A two-dimensional donor in a disc with a magnetic field: Temple and Lehmann bounds

In effective atomic units, H = ½(−i∇ + A)² − 1/r acts in the 2D continuum region r < 2, with ψ = 0 at r = 2. The vector potential A_φ = r describes a uniform field B = 2. States go as e^(imφ). Enclose E, the lowest level with m = −2. Levels are counted within that sector.

Bounds, including intermediate ones, are rounded outwards (lower ones down, upper ones up). Gaps and percentages come from the printed numbers.

If E < ρ ≤ E₂, the second level, then (H − E)(H − ρ) ≥ 0. That gives Temple's E ≥ ⟨H⟩ − variance/(ρ − ⟨H⟩) whenever ⟨H⟩ < ρ. Here ½(m/r + A_φ)² = 2/r² − 2 + ½r². The terms −2 + ½r² are at least −2. Removing the wall at r = 2 lowers every level, to the Coulomb level n = 2 + 3/2 = 7/2, so E₂ ≥ −1²/(2·3.5²) − 2 ≥ −2.041. A share 0.095 of the kinetic energy holds −1/r above its level n = 5/2, −0.08/0.095. The other 0.905 sees the empty cavity, whose second level exceeds 8.856, so E₂ ≥ 0.905·8.856 − 0.08/0.095 − 2 ≥ 5.172. The tangent 1/r ≤ (15/32)/r² + 8/15 turns the empty cavity's Bessel order 2 into 7/4. That function's second positive zero exceeds 8.073, so E₂ ≥ 8.073²/8 − 8/15 − 2 ≥ 5.613. Rounding down, take ρ = 5.6.

Put r = 2x and write the radial function as r² f(x). On 0 < x < 1,
  Hf = [−x f″ − 5f′ − (4 + 16x − 16x³)f]/(8x).
The measure is x⁵ dx, and f needs f(1) = 0. The first three basis functions are
  f₁ = 1 − x,  Hf₁ = (1/8)/x − 3/2 + 2x + 2x² − 2x³
  f₂ = x − x²,  Hf₂ = −(5/8)/x + 1 − (3/2)x + 2x² + 2x³ − 2x⁴
  f₃ = x² − x³,  Hf₃ = −3/2 + (17/8)x − (3/2)x² + 2x³ + 2x⁴ − 2x⁵
i, j | ⟨fᵢ, fⱼ⟩ | ⟨fᵢ, Hfⱼ⟩ | ⟨Hfᵢ, Hfⱼ⟩
1, 1 | 1/168 | 7/720 | 44921/887040
1, 2 | 1/252 | 37/4620 | 695791/11531520
2, 2 | 1/360 | 41/5544 | 123779/1647360
1, 3 | 1/360 | 295/44352 | 3635/54912
2, 3 | 1/495 | 1723/262080 | 3157/37440
3, 3 | 1/660 | 2207/360360 | 744487/7687680

Alone, f₁ has ⟨H⟩ = 49/30 ≈ 1.63 and variance 5.840. Subtracting 5.840/3.97 ≈ 1.47 gives E ≥ 0.16.
The 2×2 secular equation 1210ε² − 11473ε + 11927 = 0 has roots 1.1886 and 8.2933 (rounded up), so E ≤ 1.1886. Lehmann's vector, which maximizes the Temple bound, is near
  f = 4f₁ − 3f₂ = 4 − 7x + 3x²,
  Hf = (19/8)/x − 9 + (25/2)x + 2x² − 14x³ + 6x⁴,
with ⟨H⟩ = 829/693 ≈ 1.1962 and variance 0.1045. Subtracting 0.1045/4.404 ≈ 0.0237 gives E ≥ 1.1725.
The 3×3 secular equation ε³ − 27.3434ε² + 159.606ε − 152.710 ≈ 0 has roots 1.1882, 6.5589 and 19.597 (rounded up), so E ≤ 1.1882. Lehmann's vector is near
  f = 9f₁ − 8f₂ + f₃ = 9 − 17x + 9x² − x³,
  Hf = (49/8)/x − 23 + (257/8)x + ½x² − 32x³ + 18x⁴ − 2x⁵,
with ⟨H⟩ = 184817/155220 ≈ 1.19068 and variance 0.08035. Subtracting 0.08035/4.409 ≈ 0.01822 gives E ≥ 1.1724.

More polynomials close the gap, which is given relative to Δ = E₂ − E ≈ 5.30:
functions | Ritz upper | Temple with Ritz's vector | Lehmann lower | gap/Δ | seconds
1 | 1.7 | 0.1 | 0.1 | 0.30 | 0.001
2 | 1.189 | 1.145 | 1.172 | 0.0032 | 0.003
3 | 1.189 | 1.159 | 1.173 | 0.0030 | 0.004
4 | 1.18514 | 1.18343 | 1.18458 | 1.1e-4 | 0.003
6 | 1.1850736 | 1.1850600 | 1.1850680 | 1.1e-6 | 0.007
8 | 1.185073246 | 1.185073211 | 1.185073232 | 2.6e-9 | 0.01

The lower bound that each floor gives, with three functions (the last is min Hψ/ψ for a polynomial with one node):
floor | ρ | Lehmann
free atom | −2.041 | no bound
shared kinetic energy | 5.172 | 1.1711
inverse-square tangent | 5.613 | 1.1732
local energy | 6.48 | 1.1778
At ρ = 5.6, raising the lower bound from 1.173 to 1.185073232 closes 75% of the 3-function gap.

The sector's lowest level of H + g/r is concave in g, with slope ⟨1/r⟩. Local-energy bounds put it above 1.27720 at g = 0.1, above 1.09261 at g = −0.1 and below 1.18508 at g = 0. The two chords give 0.9212 ≤ ⟨1/r⟩ ≤ 0.9247.